Deep tunnelling of CD₃ in 1-acetylpyrrole

The CD₃ group of 1-acetylpyrrole (SMILES CC(=O)n1cccc1), with the dihedral O–C–N–C near 0°, turns about its C–C bond. In cm⁻¹, on 2π-periodic functions,

H = −2.7 d²/dφ² + V, V = 509(1 − cos 3φ)/2 − 7(1 − cos 6φ)/2.

V was fitted to MP2/def2-TZVP energies along a relaxed scan, and F = 2.7 comes from the reduced moment of inertia; the rounded numbers define H.

The ground state, of energy E₀, has period 2π/3. The lowest level whose state gains a phase exp(2πi/3) over that angle lies higher by δ. Bound δ without subtracting two energies. All claims are about this model, not about experiment.

Bounds on E₀, δ and the integrals M and R are rounded outwards (lower ones down, upper ones up), but the tabulated q± and ψ± to the nearest. Ratios, percentages and bounds on δ come from the printed numbers.

Put θ = 3φ, let ψ be the ground state, and write M = ∫ψ² dθ and R = ∫ψ⁻² dθ over one period. Write the other state as fψ, with f(θ + 2π) = exp(2πi/3)f(θ). Then δ = min 24.3∫ψ²|f′|²/∫ψ²|f|². Over any period f changes by √3|f|, so by Cauchy–Schwarz 3|f|² ≤ R∫ψ²|f′|², and δ ≥ 72.9/(MR). Since 4·7 < 509, V rises all the way from θ = 0 to π, and ψ falls. Now try f = 1 + (exp(2πi/3) − 1)t, with t(θ) = R⁻¹∫₀^θ ψ⁻². It has |f|² = 1 − 3t(1 − t), and ψ²t ≤ θ/R up to π, so ∫ψ²|f|² ≥ M − 3π²/R and δ ≤ 72.9/(MR − 3π²).

A rough E₀ is enough. With c = cos θ, exp(2.1c) has local energy 140.337 − 203.47c + 114.163c² ≥ 49.6, which is Barta's lower bound. The state cos^8(θ/2) has ⟨c⟩ = 8/9 and energy 24.3·8²/60 + 509/18 − 7·17/(9·10) ≈ 25.92 + 28.28 − 1.32. So 49.6 ≤ E₀ ≤ 52.9.

Start at the barrier top with ψ = 1, ψ′ = 0, and follow ψ″ = qψ, q = (V − E₀)/24.3, into the well. By Sturm's comparison a larger q makes ψ larger. On 6 steps of 30°, use q₊ = (max V − 49.6)/24.3 or q₋ = (min V − 52.9)/24.3, with values of ψ± at each step's end:

θ | V | q₋ | q₊ | ψ₋ | ψ₊
180° to 150° | 509.0 to 473.2 | 17.29 | 18.91 | 4.47 | 4.92
150° to 120° | 473.2 to 376.5 | 13.32 | 17.43 | 31.8 | 44.2
120° to 90° | 376.5 to 247.5 | 8.008 | 13.45 | 160 | 322
90° to 60° | 247.5 to 122.0 | 2.844 | 8.144 | 498 | 1630
60° to 30° | 122.0 to 32.3 | −0.8458 | 2.979 | 903 | 5170
30° to 0° | 32.3 to 0.0 | −2.177 | −0.7100 | held | 9590

The first entries are cosh(4.159π/6) and cosh(4.348π/6). ψ₋ is held constant from the step on which it would turn down, since the true ψ keeps rising. Integrating exactly, M ≤ 2∫ψ₊² ≤ 7.33×10⁷ and R ≤ 2∫ψ₋⁻² ≤ 0.482, which already proves δ ≥ 2.06×10⁻⁶ cm⁻¹. The table refines the steps, and its starred rows use 52.738 ≤ E₀ ≤ 52.739, from 11 plane waves and a Schur complement.

steps | M | R | δ | upper/lower | time
6 | [1520000, 7.33×10⁷] | [0.460, 0.482] | [2.06×10⁻⁶, 0.000105] | 51 | <1 ms
20 | [6560000, 2.26×10⁷] | [0.4609, 0.4656] | [6.92×10⁻⁶, 2.42×10⁻⁵] | 3.5 | 2 ms
100 | [1.03×10⁷, 1.47×10⁷] | [0.4615, 0.4638] | [1.06×10⁻⁵, 1.54×10⁻⁵] | 1.45 | 8 ms
500 | [1.13×10⁷, 1.35×10⁷] | [0.4617, 0.4636] | [1.16×10⁻⁵, 1.40×10⁻⁵] | 1.21 | 40 ms
2500 | [1.15×10⁷, 1.33×10⁷] | [0.4617, 0.4636] | [1.18×10⁻⁵, 1.38×10⁻⁵] | 1.17 | 200 ms
2500* | [1.158×10⁷, 1.169×10⁷] | [0.463406, 0.463428] | [1.345×10⁻⁵, 1.359×10⁻⁵] | 1.010 | 200 ms
20000* | [1.1625×10⁷, 1.1640×10⁷] | [0.4634158, 0.4634189] | [1.3514×10⁻⁵, 1.3533×10⁻⁵] | 1.0014 | 1.5 s

At 2500 steps the rough E₀ accounts for 94% of ln(upper/lower). In the end E₀ is known to 0.001 cm⁻¹ and δ to 1.9×10⁻⁸, or 0.14% of itself; subtraction would need both levels to 10 digits (uncertified, it gives 1.3523×10⁻⁵). Half a tunnelling period of the CD₃ group in 1-acetylpyrrole is about 1.2×10⁻⁶ s. Mathieu's deep-well formula 145.8·√(2/π)·s^(3/4)·exp(−4√s), with s = 509/24.3 ≈ 20.9465 and the term −7(1 − cos 6φ)/2 ignored, gives 1.28×10⁻⁵, or 0.947 times the lower bound.

Gaps and ratios use the printed bounds unless stated. Intermediate decimals and uncertified values are each rounded from full precision. The final bounds are the row with 20000 steps, and the worked staircase is the first row.